A one-dimensional complex A₃B with contact forces

The real line holds three bosons A of mass 1 and charge −1 and one particle B of mass 5 and charge 6. H = Σpᵢ²/2mᵢ + Σgᵢⱼδ(xᵢ − xⱼ) over six pairs (ħ = 1), with the charges' products g(AA) = 1 and g(AB) = −6. Is A₃B stable, and where is the bottom E of its spectrum?

Decimal bounds, including those on the margin of stability, are rounded outwards (lower ones down, upper ones up). Percentages come from the printed bounds.

A pair of reduced mass μ has the cusp exp(−κ|x|), with κ = −μg: κ(AA) = −1 × 1/2 = −1/2 and κ(AB) = 6 × 5/6 = 5. So AB is bound at −½ × 5 × 6 = −15.

Hall–Post: the internal kinetic energy is the sum of the pairs' relative ones with weights (mᵢ + mⱼ)/8, and each weight divides that pair's energy. Dropping the AA repulsion leaves E ≥ −3 × 15/(3/4) = −60.

Barta: E is at least the least Hψ/ψ of any positive ψ. The product ψ of the six cusps cancels every δ, and decays in each gap at the rate a = Σκ of the pairs spanning it. With vᵢ = −∂ᵢ ln ψ/mᵢ, the two orderings up to reflection have
ordering | a | v | Hψ/ψ = −Σ½mv² | probability
AAAB | 4, 9, 15 | −4, −5, −6, 3 | −8 − 25/2 − 18 − 45/2 = −61 | 4/19
AABA | 4, 9, 4 | −4, −5, 1, 4 | −8 − 25/2 − 5/2 − 8 = −31 | 15/19
The least value, in AAAB, proves E ≥ −61. The probabilities go as 1/Πa, and averaging gives E ≤ −709/19 ≤ −37.3157.

The v need not be a gradient. Squaring ∂ᵢ + mᵢvᵢ proves E ≥ −max Σ½mv² whenever the separation speeds of two neighbours, before and after their exchange, add up to at least −2g: −2 for AA and 12 for AB. The optimum rounds to this, with v reversed and negated in mirror images.
ordering | v | Σ½mv²
AAAB | −2.97, −3.97, −4.97, 2.38 | 38.80235
AABA | −4.21, −5.21, 0.79, 5.44 | 38.79115
In AABA, for instance, AA has 2 × (−1) = −2, AB has 6 + 6 = 12 with ABAA and BA has 4.65 + 7.35 = 12 with AAAB. Hence E ≥ −38.80235.

For an upper bound, let the rate in a gap depend freely on the two groups that it separates: a = 4.5 for A–A₂B, 13.8 for B–A₃ and 9.2 for A₂–AB.
ordering | probability | v | Σ½mv² | contacts Σga
AAAB | 0.2459 | −4.5, −4.7, −4.6, 2.76 | 50.79 | 4.5 + 9.2 − 82.8 = −69.1
AABA | 0.7541 | −4.5, −4.7, 0.94, 4.5 | 33.50 | 4.5 − 55.2 − 27 = −77.7
The unrounded entries give E ≤ −37.8296, and sums of 3, 8 and 24 such functions, with identical particles told apart and then symmetrized, give −38.0679, −38.1582 and −38.1836 (1.3 s).

Against E ≤ −38.1836, relative gaps are 57% for Hall–Post, 60% for Barta and 1.6% for the unrounded v, whose bound is −38.7947 (8 ms). Dropping the AA repulsion lowers that to −45.593. Uncertified, the optimum's multipliers (and the trial state) give probability 0.686 (0.729) to AABA and 0.314 (0.271) to AAAB, while ⟨δ⟩ is 2.00 (2.17) for AA and 4.64 (4.61) for AB.

The same bound on the fragments gives thresholds of at least −27.8818 for A + A₂B, −15 for A₂ + AB and 0 for B + A₃. So A₃B is stable, by at least 10.3018, or about 27% of |E|.